Building the Kantorovich potential of three electrons on 11 sites of a kagome lattice

A finite lattice model has three electrons, at most one per site. Along two unit vectors at 60°, the sites are A (3,0), B (5,0), C (2,1), D (3,1), E (1,2), F (3,2), G (0,3), H (1,3), J (2,3), K (3,3), L (1,4):

     A   B
    C D
   E   F
  G H J K
     L

The Coulomb pair energy 120/r is rounded to w = 120, 69, 60, 45, 40, 35, 33, 30, 28 at squared distances r² = 1, 3, 4, 7, 9, 12, 13, 16, 19. The mean occupations are ρ = A 0.4, B 0.2, C 0.4, D 0.2, E 0.4, F 0.2, G 0.4, H 0.2, J 0.2, K 0.2, L 0.2. A plan is a mixture of configurations (lists of occupied sites) with these means, and V is the least mean repulsion of any plan. No quantum state with these occupations has less.

The pair energies are
   B   C   D   E   F   G   H   J   K   L
A 60 120 120  60  60  40  45  45  40  35
B     45  69  35  60  28  33  40  45  30
C        120 120  69  60  69  60  45  45
D             69 120  45  60  69  60  45
E                 60 120 120  69  45  60
F                     45  69 120 120  60
G                        120  60  40  69
H                            120  60 120
J                                120 120
K                                     69

Given any potential u on the sites, call a configuration's repulsion minus its sum of u its net energy. If c is the lowest of the 165 net energies, averaging gives V ≥ c + Σ u_i ρ_i. Start from the Hartree potential Σ_{j≠i} w_ij ρ_j, rounded: u = A 169, B 123, C 211, D 226, E 212, F 203, G 169, H 234, J 211, K 163, L 172. The lowest is DHK, with c = 180 − 226 − 234 − 163 = −443, so V ≥ −443 + 570.8 = 127.8.

If every lowest configuration has at most k electrons in a set S, but ρ(S) > k, raising u on S by δ gains δ(ρ(S) − k), until a fuller configuration ties. Each step scans many sets for an S with a large gain. It lists the configurations that are lowest, then one that ties with them soonest and its present net energy.
1. S = ABG has ρ = 1 but gets none from DHK. AFH has 1 there, at 174 − 169 − 203 − 234 = −432, so δ = 11. Now u = (180, 134, 211, 226, 212, 203, 180, 234, 211, 163, 172), c = −443, V ≥ 138.8.
2. S = ABCEFGKL has ρ = 2.4 but gets at most 2 from AFH, DGJ, DHK. CFG has 3 there, at 174 − 211 − 203 − 180 = −420, so δ = 23. Now u = (203, 157, 234, 226, 235, 226, 203, 234, 211, 186, 195), c = −489, V ≥ 148.
3. S = BDJK has ρ = 0.8 but gets none from AFH, CFG. DEL has 1 there, at 174 − 226 − 235 − 195 = −482, so δ = 7. Now u = (203, 164, 234, 233, 235, 226, 203, 234, 218, 193, 195), c = −489, V ≥ 153.6.
4. S = ABCEJ has ρ = 1.6 but gets 1 from AFH, CFG, DEL. AEK has 2 there, at 145 − 203 − 235 − 193 = −486, so δ = 3. Now u = (206, 167, 237, 233, 238, 226, 203, 234, 221, 193, 195), c = −492, V ≥ 155.4.
5. S = BGJKL has ρ = 1.2 but gets at most 1 from AEK, AFH, CFG, DEL. CGK has 2 there, at 145 − 237 − 203 − 193 = −488, so δ = 4. Now u = (206, 171, 237, 233, 238, 226, 207, 234, 225, 197, 199), c = −496, V ≥ 156.2.
6. S = ABDGHJ has ρ = 1.6 but gets 1 from AEK, CFG, CGK, DEL. AEJ has 2 there, at 174 − 206 − 238 − 225 = −495, so δ = 1. Now u = (207, 172, 237, 234, 238, 226, 208, 235, 226, 197, 199), c = −497, V ≥ 156.8.
7. S = ABDG has ρ = 1.2 but gets 1 from AEJ, AEK, BCH, CFG, CGK, DEL. AFG has 2 there, at 145 − 207 − 226 − 208 = −496, so δ = 1. Now u = (208, 173, 237, 235, 238, 226, 209, 235, 226, 197, 199), c = −498, V ≥ 157.

The lowest configurations can now be mixed into ρ, and such a plan attains the bound:
probability | configuration | repulsion | sum of u
0.2 | AEK | 60 + 40 + 45 = 145 | 643
0.2 | AGJ | 40 + 45 + 60 = 145 | 643
0.2 | BCH | 45 + 33 + 69 = 147 | 645
0.2 | CFG | 69 + 60 + 45 = 174 | 672
0.2 | DEL | 69 + 45 + 60 = 174 | 672
Hence V = 0.2·145 + 0.2·145 + 0.2·147 + 0.2·174 + 0.2·174 = 157, which is 128.4 below the mean field, Σ_{i<j} w_ij ρ_i ρ_j = 285.4. Relative to that 128.4, the gap was 23% initially, 7.0% after step 2, 1.2% after step 4 and 0.16% after step 6.

A state with this density exceeds V by its mean net energy above c. The next configurations are DEK (2 above), DGJ (2 above), DGK (2 above), AFH (3 above), AHK (3 above) and CHK (3 above). So any state with this density, quantum or classical, whose repulsion is at most 157.2 has at least 90% of its probability on the eight lowest ones.